Bounds from concavity in the Hubbard model on the distorted diamond chain at n = 1

Spin-½ electrons move on an infinite one-dimensional lattice with sites A, B and C in each cell. Each cell's bonds, with the far end's cell offset in brackets, are of two types:
  α (strong sides): A–B, C–A(1), with t = 1
  β (weak sides): A–C, B–A(1), with t = 0.5
Coordination numbers are 4 for A, and 2 for B and C.

  H = −Σ_bonds t T_ij + Σ_sites (U/2) q_i²,

with T_ij = Σ_σ (c†_iσ c_jσ + h.c.) and q_i = n_i − 1. Here U = 3. There is n = 1 electron per site, and e is the ground-state energy per site. Let x = 0.5 be the hopping on the β bonds. What do energy bounds at other values of x prove about w = ⟨∂H/∂x⟩ per site, in any ground state at x = 0.5?

Bounds on e and w are rounded outwards (lower ones down, upper ones up). Gaps come from the printed numbers.

Here w = −(2/3)⟨T_ij on β bonds⟩, averaged over equivalent terms. The ground state at x = 0.5 is a trial state at any other x, so e(x) ≤ e(0.5) + (x − 0.5)w. A lower bound at a larger x therefore limits w from below, and one at a smaller x from above.

Lower bounds come from Anderson's argument. In a symmetry-averaged state equivalent terms have equal means, so one cell of H has the same mean as any cluster operator h with the same total coefficient for each type of term. That mean is at least the lowest level of h over all particle numbers. The equivalent sites are B ~ C. The coefficients are optimized on the sites A0 B0 C0 A1, and then on A0 B0 C0 A1 B1 C1 A2, there with T_ij and S_i·S_j allowed on further pairs (S_i the spin at i), in 1 s a point. Sites are named by position, so B1 is site B of cell 1. Upper bounds are from matrix-product states of bond dimension up to 56. The gap between the two is given relative to the energy that the upper bound gains over uncorrelated sites, filled at random so as to minimize just the on-site terms. These have energy 0.

At x = 0.5, with sites numbered from 1 as listed, the coefficients on four sites round to
  h = −2(T_12 + T_34)/2 − (T_13 + T_24)/2 + 1.5(q_1² + q_4²)/2 + 3(q_2² + q_3²)/2.
With 0, 1, 2, … electrons the lowest levels are about 4.50, 1.83, −0.48, −1.59, −2.373, −1.59, −0.48, 1.83, 4.50. The proved minimum gives e ≥ −2.3729/3 ≥ −0.7910.

At x = 1, the coefficients on four sites round to
  h = −2(T_12 + T_34)/2 − 2(T_13 + T_24)/2 + 1.5(q_1² + q_4²)/2 + 3(q_2² + q_3²)/2.
The levels are about 4.50, 1.34, −1.40, −2.21, −2.718, −2.21, −1.40, 1.34, 4.50. The proved minimum gives e ≥ −2.7185/3 ≥ −0.9062.

The table's other lower bounds, including all those on 7 sites, come from separate certificates that are not shown. Unless stated otherwise, what follows uses the better lower bound in each row.
x | lower bound, 4 sites | lower bound, 7 sites | upper bound | gap
0 | −0.7798 | −0.4952 | – | –
0.125 | −0.7804 | −0.4989 | – | –
0.25 | −0.7822 | −0.5102 | −0.5060 | 0.83%
0.375 | −0.7854 | −0.5301 | – | –
0.5 | −0.7910 | −0.5592 | −0.5418 | 3.2%
0.75 | −0.8167 | −0.6439 | – | –
1 | −0.9062 | −0.7657 | −0.7202 | 6.3%
1.5 | −1.4077 | −1.1095 | – | –
2 | −2.0279 | −1.5141 | – | –

The chords from x = 0.5 are:
  to 0: w ≤ (−0.5418 + 0.4952)/0.5 ≤ −0.093
  to 0.125: w ≤ (−0.5418 + 0.4989)/0.375 ≤ −0.114
  to 0.25: w ≤ (−0.5418 + 0.5102)/0.25 ≤ −0.126
  to 0.375: w ≤ (−0.5418 + 0.5301)/0.125 ≤ −0.093
  to 0.75: w ≥ (−0.6439 + 0.5418)/0.25 ≥ −0.409
  to 1: w ≥ (−0.7657 + 0.5418)/0.5 ≥ −0.448
  to 1.5: w ≥ (−1.1095 + 0.5418) ≥ −0.568
  to 2: w ≥ (−1.5141 + 0.5418)/1.5 ≥ −0.649
So −0.409 ≤ w ≤ −0.126, from x = 0.75 and 0.25. The trial state has −0.201 (uncertified). With four sites the range is −0.729 to 0.476. The short chord to 0.375 is not the best, and over so small a step the gap 0.0174 amounts to 0.14 in w.

At x = 0.25 the best chords go to 0.375 and 0.125: w ≥ (−0.5301 + 0.5060)/0.125 ≥ −0.193 and w ≤ (−0.5060 + 0.4989)/0.125 ≤ −0.056, against −0.090 in the trial state.
At x = 1 the best chords go to 1.5 and 0.5: w ≥ (−1.1095 + 0.7202)/0.5 ≥ −0.779 and w ≤ (−0.7202 + 0.5592)/0.5 ≤ −0.322, against −0.535 in the trial state.
Thus w falls by at least 0.129 from x = 0.25 to 1. Concavity also fills in the table: e(0.625) is at least the average of −0.5592 and −0.6439, so at least −0.6016, and at most −0.5418 + 0.125 × (−0.126) ≤ −0.5575.